Casimir inequalities for the spin-½ Heisenberg diamond chain with bonds between its nodes

Each cell n ∈ ℤ has spins aₙ, bₙ and cₙ of length ½ (ħ = 1), and

H = Σₙ [aₙ·bₙ + aₙ·cₙ + bₙ·aₙ₊₁ + cₙ·aₙ₊₁ − bₙ·cₙ + 2 aₙ·aₙ₊₁].

Bound the ground-state energy per cell, e, in exact rationals by adding angular momenta.

Bounds and percentage ranges are rounded outwards (lower ends down, upper ends up), but a fraction's decimal after ≈ is rounded to the nearest. The gap and percentages come from the printed bounds.

Averaged over n, let x = ⟨aₙ·bₙ + aₙ·cₙ + bₙ·aₙ₊₁ + cₙ·aₙ₊₁⟩/4, y = ⟨bₙ·cₙ⟩ and z = ⟨aₙ·aₙ₊₁⟩, so that e = 4x − y + 2z. A block here is two groups of spins, with one coupling inside each and one between them. The pairs in a group of total length A add up to [A(A + 1) − Σs(s + 1)]/2, and groups of lengths A ≥ B have a scalar product in [−B(A + 1), AB]. A block's lowest level, averaged over its images under the lattice's symmetries, is a linear inequality on the means, and a linear program combines these.

Single bonds give x ≥ −3/4, y ≤ 1/4 and z ≥ −3/4, so e ≥ −3 − 1/4 − 3/2 = −19/4 = −4.75.

Blocks of three spins:
- (a₁ + b₁ + a₂)² ≥ 3/4 (spin ½ or more) puts its three pairs' sum at or above (3/4 − 3×3/4)/2, so 2x + z ≥ −3/4 (the last optimum had −9/4).
Then e = 2(2x + z) − y ≥ −3/2 − 1/4 = −7/4 = −1.75. An optimal point is x = −1/8, y = 1/4, z = −1/2. Such blocks of four, five or six gain nothing in x, y and z alone.

All two-group blocks of up to six among seven consecutive spins (ordered a₁, b₁, c₁, a₂, …), with 9 unknowns, stay at −7/4.

From above, take products of blocks in which two groups at full length are coupled to their least total spin. The projection theorem gives the moments, and a bond between blocks has their product. Periods of 1, 2 and 3 cells were searched.
- Single spins, repeated every cell: point a₁ up and b₁, c₁ down. Then x = −1/4, y = 1/4 and z = 1/4, so e ≤ −3/4 = −0.75.
- Pairs, repeated every three cells: couple a₂ with a₃ to a singlet, so that ⟨a₂·a₃⟩ = −3/4; point a₁, b₂, c₂ up and b₁, c₁, b₃, c₃ down. Then x = (−4×1/4 + 8×0)/12 = −1/12, y = 1/4 and z = (2×0 − 3/4)/3 = −1/4, so e ≤ −13/12 ≈ −1.0833.
- Up to four spins, repeated every cell: couple b₁ + c₁ (spin 1) with a₁ to total spin ½, pointing up, so that, for example, ⟨a₁·b₁⟩ = −1/2, ⟨bᶻ₁⟩ = 1/3 and ⟨aᶻ₁⟩ = −1/6. Then x = (−2×1/2 − 2×1/18)/4 = −5/18, y = 1/4 and z = 1/36, so e ≤ −47/36 ≈ −1.3056.

Numerically, locally translation-invariant density matrices on 11 spins certify e ≥ −1.507 (1 s for the best cluster tried), and a matrix-product state of bond dimension 32 certifies e ≤ −1.491 (0.6 s). The gap between the rational bounds −7/4 and −47/36 is 0.444, about 30% of |e| ≈ 1.491. By the numerical bounds, the rational lower bound's own error is 54 to 59% of that gap.

The matrix-product state has x = −0.274, y = 0.250 and z = −0.073 (uncertified). Its excess over −7/4 is the sum of each inequality's slack times its multiplier:

inequality | slack | multiplier | product
2x + z ≥ −3/4 | 0.129 | 2 | 0.258
y ≤ 1/4 | 0.000 | 1 | 0.000

These products, from the rounded means, add up to 0.258.

With coupling J on the z bonds, e = 4x − y + Jz. Other blocks then matter too:
- a₂·(b₁ + c₁ + b₂ + c₂) ≥ −½×(2 + 1), so x ≥ −3/8.
- a₂·(a₁ + a₃) ≥ −½×(1 + 1), so z ≥ −1/2.

J | optimal x, y, z | e ≥
0 to 2 | −3/8, 1/4, 0 | −7/4
2 to 4 | −1/8, 1/4, −1/2 | −3/4 − (1/2)J